The order of the low levels of two electrons on three charges 3/2 (line, R = 2 bohr)

Two electrons move in the continuum around fixed point charges: X(1), X(2) and X(3) lie on a line in that order, with spacing R, where R = 2. In atomic units Ĥ = h₁ + h₂ + 1/r₁₂, with h = −∇²/2 − (3/2)/r_X(1) − (3/2)/r_X(2) − (3/2)/r_X(3). Energies omit the Coulomb energy among the centres, 2·(9/4)/2 + (9/4)/4 = 2.8125. The point group is D∞h, of whose rotations about the z axis only multiples of 45° are used to sort the states. Levels are numbered 1¹Σg⁺, 2¹Σg⁺, … in each sector. How much of their order can be proved?

Bounds are rounded outwards (lower ones down, upper ones up). Gaps come from the printed numbers.

The states of h below −0.464 are counted by the eigenvalues above 1 of its Birman–Schwinger kernel. Expanding that in 1518 Sturmians, with a bound on the rest, shows that eigenvalue number 32 is at most 0.979, so there are only 31: 6×σg + 5×σu + 4×πu + 2×πg + 2×δg + δu + φu. Gaussian orbitals |i⟩ approximate those, and πg + πu + σg + σu more allow for correlation. Bounds on their residuals prove h ≥ Σ eᵢ|i⟩⟨i| − 0.464(1 − P), where P projects on all 37. These are the main ones used below, with their radius about the centre of charge, their mean inverse distance from each kind of centre (which shows where they sit) and their e:

orbital | √⟨r²⟩ | ⟨1/r_X(1)⟩ | ⟨1/r_X(2)⟩ | e
1σg | 1.31 | 0.59 | 1.34 | −2.6936
1σu | 2.10 | 0.91 | 0.55 | −2.2534
2σg | 2.10 | 0.86 | 0.84 | −1.9549
1πu | 2.21 | 0.41 | 0.58 | −1.3885
3σg | 3.0 | 0.37 | 0.48 | −1.1148
1πg | 3.0 | 0.41 | 0.40 | −1.0442
2σu | 3.5 | 0.42 | 0.44 | −0.9764
4σg | 4.3 | 0.34 | 0.37 | −0.8305

Without repulsion a configuration has its bare energy, the sum of its e. A state with an electron outside P is only known to lie above −2.6936 − 0.464 = −3.1576, a ceiling on every bound from these orbitals. Bazley's projection restores part of the repulsion: by Cauchy–Schwarz, 1/r₁₂ is at least the operator that is (Q r₁₂ Q)⁻¹ on a set Q of configurations and 0 elsewhere, so that replacement lowers every level. Here Q holds all 1369 products, and the true Ĥ in the same space gives upper bounds (30 s). Each gap is relative to the level's distance below the one-electron ion at −2.693.

level | leading configuration (uncertified) | its bare energy | lower | upper | gap
1¹Σg⁺ | (1σg)² 84% | −2.6936 − 2.6936 = −5.3872 | −4.732 | −4.704 | 1.4%
1³Σu⁺ | 1σg 1σu 97% | −2.6936 − 2.2534 = −4.9470 | −4.550 | −4.542 | 0.43%
1¹Σu⁺ | 1σg 1σu 93% | −2.6936 − 2.2534 = −4.9470 | −4.367 | −4.334 | 2.0%
1³Σg⁺ | 1σg 2σg 99% | −2.6936 − 1.9549 = −4.6485 | −4.204 | −4.184 | 1.3%
2¹Σg⁺ | (1σu)² 49% | −2.2534 − 2.2534 = −4.5068 | −4.139 | −4.106 | 2.3%
2³Σu⁺ | 1σu 2σg 96% | −2.2534 − 1.9549 = −4.2083 | −3.865 | −3.852 | 1.1%
3¹Σg⁺ | 1σg 2σg 53% | −2.6936 − 1.9549 = −4.6485 | −3.848 | −3.764 | 7.8%
1³Πu | 1σg 1πu 95% | −2.6936 − 1.3885 = −4.0821 | −3.657 | −3.647 | 1.0%
1¹Πu | 1σg 1πu 89% | −2.6936 − 1.3885 = −4.0821 | −3.603 | −3.584 | 2.1%
2¹Σu⁺ | 1σu 2σg 80% | −2.2534 − 1.9549 = −4.2083 | −3.506 | −3.415 | 13%
2³Σg⁺ | 1σg 3σg 93% | −2.6936 − 1.1148 = −3.8084 | −3.467 | −3.456 | 1.4%
4¹Σg⁺ | 1σg 3σg 82% | −2.6936 − 1.1148 = −3.8084 | −3.458 | −3.441 | 2.3%
1¹Πg | 1σg 1πg 77% | −2.6936 − 1.0442 = −3.7378 | −3.407 | −3.398 | 1.3%
1³Πg | 1σg 1πg 87% | −2.6936 − 1.0442 = −3.7378 | −3.398 | −3.387 | 1.6%
3³Σu⁺ | 1σg 2σu 80% | −2.6936 − 0.9764 = −3.6700 | −3.366 | −3.355 | 1.7%
3¹Σu⁺ | 1σg 2σu 65% | −2.6936 − 0.9764 = −3.6700 | −3.349 | −3.330 | 3.0%
5¹Σg⁺ | (2σg)² 62% | −1.9549 − 1.9549 = −3.9098 | −3.340 | −3.266 | 13%
3³Σg⁺ | 1σg 4σg 89% | −2.6936 − 0.8305 = −3.5241 | −3.262 | −3.248 | 2.5%
2³Πg | 1σu 1πu 88% | −2.2534 − 1.3885 = −3.6419 | −3.260 | −3.250 | 1.8%

The same calculation puts every other level at −3.242 or above, so exactly 8·1 + 2·2 + 6·3 + 3·6 = 48 states lie lower, counting each level's spin and spatial degeneracy. The proved order is 1¹Σg⁺ < 1³Σu⁺ < 1¹Σu⁺ < 1³Σg⁺ < 2¹Σg⁺ < 2³Σu⁺ < 3¹Σg⁺ < 1³Πu < 1¹Πu < {2¹Σu⁺, 2³Σg⁺, 4¹Σg⁺} < {1¹Πg, 1³Πg} < 3³Σu⁺ < {3¹Σu⁺, 5¹Σg⁺} < {3³Σg⁺, 2³Πg}, with overlapping enclosures in braces. Repulsion puts 2³Σu⁺ below 3¹Σg⁺, although 1σu 2σg starts 0.4402 above 1σg 2σg.

Separate Temple–Lehmann bounds with correlated Gaussians narrow 1¹Σg⁺ to [−4.7088298, −4.7088206], 1³Σu⁺ to [−4.54332814, −4.54332333], 1¹Σu⁺ to [−4.34127203, −4.34126405], 2¹Σg⁺ to [−4.111536, −4.111517] and 3¹Σg⁺ to [−3.782259, −3.782194].

Where one configuration makes up at least half of both a triplet and a singlet of the same symmetry, the best of these enclosures test Hund's rule. The means are those of the pure configuration in each spin:

configuration | levels | ⟨r₁₂⟩ | ⟨1/r₁₂⟩ | singlet − triplet | lower level
1σg 1σu | 1³Σu⁺, 1¹Σu⁺ | 2.69, 1.86 | 0.428, 0.696 | [0.20205130, 0.20206409] | triplet
1σg 2σg | 1³Σg⁺, 3¹Σg⁺ | 2.36, 2.12 | 0.475, 0.766 | [0.401741, 0.421806] | triplet
1σu 2σg | 2³Σu⁺, 2¹Σu⁺ | 3.52, 1.67 | 0.348, 0.871 | [0.346, 0.450] | triplet
1σg 1πu | 1³Πu, 1¹Πu | 2.51, 2.24 | 0.467, 0.577 | [0.044, 0.073] | triplet
1σg 3σg | 2³Σg⁺, 4¹Σg⁺ | 3.06, 3.02 | 0.377, 0.431 | [−0.002, 0.026] | undecided
1σg 1πg | 1³Πg, 1¹Πg | 3.03, 3.00 | 0.385, 0.413 | [−0.020, 0.000] | undecided
1σg 2σu | 3³Σu⁺, 3¹Σu⁺ | 3.40, 3.34 | 0.372, 0.449 | [0.006, 0.036] | triplet